Is there a complete gap above band 1 of a hexagonal lattice with plane group p6?

An atom in the infinite continuum has H = −∇² + V with

V = −2 [cos(2x − y) + cos(x − 2y) + cos(x + y)] − [cos(4x − y) + cos(3x − 4y) + cos(x + 3y)].

The coordinates are the phases bᵢ·r of the cell's reciprocal basis, so ∇² = ∂x² + ∂x∂y + ∂y², with energies in units of ħ²b₁²/2m. Reciprocal vectors G = (h, j) have integer entries, and |G|² = h² + hj + j². Bound Δ = min E₂(k) − max E₁(k), over the whole Brillouin zone of the primitive cell.

Bounds are rounded outwards (lower ones down, upper ones up), and squared distances are rounded up. Percentages and bounds on Δ come from the printed numbers, unless marked “before rounding” or “by slope”.

Term by term, V ≥ v = −(2×3 + 1×3) = −9. Treated as separate oscillators (uncertified), the wells give Δ ≈ 2.0.

well at (in units of π) | per primitive cell | V | curvatures κ | quanta √(2κ) | lowest level
(0, 0) | 1 | −9.00 | 28.5, 28.5 | 7.55, 7.55 | −1.45
(1.16, 0.42) | 6 | −5.30 | 12.1, 22.6 | 4.92, 6.72 | 0.52
(0.15, 0.58) | 6 | −0.81 | 10.4, 20.3 | 4.56, 6.37 | 4.66

Symmetry and time reversal leave 1/6 of the zone, a triangle with corners Γ = (0, 0), K′ = (2/3, −1/3) and K = (1/3, 1/3), where |k|² ≤ 1/3. Plane waves up to a cutoff give upper bounds. On the rest H(k) ≥ d(G) = (|G| − |k|max)² − 9. If every d exceeds −1.9, subtracting Σ V|G⟩⟨G|V/(d + 1.9) over them (Schur) gives a lower matrix, whose levels below −1.9 are lower bounds at every k. Where a coarse search puts the edges, the two matrices give:

G² up to | waves | least d | E₁ at K′ | E₂ at Γ
3 | 13 | (√4 − 0.577)² − 9 ≈ −7.0 | ≤ −1.876, no lower bound | ≤ −0.999, no lower bound
4 | 19 | (√7 − 0.577)² − 9 ≈ −4.7 | ≤ −1.923, no lower bound | ≤ −1.705, no lower bound
13 | 55 | (√16 − 0.577)² − 9 ≈ 2.7 | [−3.049, −2.701] | [−2.121, −2.037]
27 | 97 | (√28 − 0.577)² − 9 ≈ 13.2 | [−2.846, −2.817] | [−2.0731, −2.0642]
49 | 187 | (√52 − 0.577)² − 9 ≈ 35.0 | [−2.83473, −2.83442] | [−2.068858, −2.068829]
81 | 301 | (√84 − 0.577)² − 9 ≈ 64.8 | [−2.834658, −2.834655] | [−2.068850, −2.068849]

With 301 waves, the symmetry points and corners show that Δ ≤ −2.068 + 2.835 = 0.767:

k | levels for V = 0 | E₁ | E₂
Γ | 0, 1 (×6) | [−2.835, −2.834] | [−2.069, −2.068]
M = (1/2, 0) | 1/4 (×2) | [−2.835, −2.834] | [−2.053, −2.052]
K′ | 1/3 (×3) | [−2.835, −2.834] | [−2.044, −2.043]

In between, use that H(k) − |k|² is affine in k. Cut the domain into six cells and freeze the lowest state of each centre. Its energy is at least E₁ and convex in k, so the corners prove E₁ ≤ −2.804:

corners | top Ritz value there
Γ, (1/3, −1/6), (1/6, 1/6) | −2.807, −2.807, −2.807
(1/6, 1/6), (1/3, −1/6), (1/3, 1/12) | −2.818, −2.804, −2.825
(1/6, 1/6), (1/3, 1/12), K | −2.818, −2.825, −2.804
(1/3, −1/6), (1/2, 0), (1/3, 1/12) | −2.804, −2.818, −2.825
(1/3, −1/6), K′, (1/2, 0) | −2.806, −2.806, −2.806
(1/3, 1/12), (1/2, 0), K | −2.825, −2.818, −2.804

For E₂, cut the domain afresh, and in each cell add to the lower matrix a large multiple of the projector on the centre's lowest state. That has rank one, so the least eigenvalue μ is still at most E₂. For any point c, μ − |k − c|² is concave in k, so its least value at the corners bounds the whole cell. With rounded entries this gives E₂ ≥ −2.092:

corners | μ there | c | squared distance to c | least difference
Γ, (1/3, −1/6), (1/6, 1/6) | −2.069, −2.061, −2.061 | (0.15, 0) | 0.023, 0.031, 0.031 | −2.092
(1/6, 1/6), (1/3, −1/6), (1/3, 1/12) | −2.061, −2.061, −2.056 | (0.25, 0) | 0.021, 0.021, 0.021 | −2.082
(1/6, 1/6), (1/3, 1/12), K | −2.061, −2.056, −2.044 | (0.23, 0.23) | 0.013, 0.018, 0.033 | −2.077
(1/3, −1/6), (1/2, 0), (1/3, 1/12) | −2.061, −2.053, −2.056 | (0.4, −0.09) | 0.016, 0.028, 0.023 | −2.081
(1/3, −1/6), K′, (1/2, 0) | −2.061, −2.044, −2.053 | (0.47, −0.15) | 0.022, 0.037, 0.028 | −2.083
(1/3, 1/12), (1/2, 0), K | −2.056, −2.053, −2.044 | (0.4, 0.15) | 0.014, 0.018, 0.026 | −2.071

Conversely, E₁ ≥ −2.834658 at K′ and E₂ ≤ −2.068849 at Γ, so Δ ≤ 0.765809. The slack is the distance to that, as a share of its size. Now bisect the worst cell repeatedly, each half keeping its parent's bound if that is better. Here the corner values and distances aren't rounded. For comparison, the last column uses only that √(E + 9) has slope at most 1 in k, with at least as many cells.

cells | max E₁ ≤ | min E₂ ≥ | Δ ≥ | slack | time | Δ ≥, by slope
1 + 1 | −2.723 | −2.164 | 0.559 | 27% | 54 ms | −2.636
6 + 6 | −2.804 | −2.092 | 0.712 | 7.0% | 0.4 s | −1.002
24 + 24 | −2.8271 | −2.0709 | 0.7562 | 1.3% | 1.6 s | −0.120
100 + 100 | −2.8327 | −2.0689 | 0.7638 | 0.26% | 7.8 s | 0.324
400 + 100 | −2.83419 | −2.06886 | 0.76533 | 0.063% | 13 s | 0.545
1600 + 100 | −2.83455 | −2.06886 | 0.76569 | 0.016% | 35 s | 0.656

So 0.76569 ≤ Δ ≤ 0.765809, and the gap is complete. Before rounding, the cutoff's uncertainty in the two levels behind the upper bound makes up 2.1% of this interval. Discarding the cells whose bounds rule them out puts the minimum within 0.0091 of Γ, up to symmetry. The oscillator estimate is about 2.6 times the gap.

The same proof at other depths gives:

V scaled by | max E₁ | min E₂ | Δ
0.25 | [0.112, 0.115] | [0.064, 0.068] | [−0.051, −0.044]
0.5 | [−0.590, −0.587] | [−0.468, −0.466] | [0.119, 0.124]
0.75 | [−1.617, −1.613] | [−1.232, −1.230] | [0.381, 0.387]
1 | [−2.834658, −2.83455] | [−2.06886, −2.068849] | [0.76569, 0.765809]

The gap opens between 0.25 and 0.5 times this depth.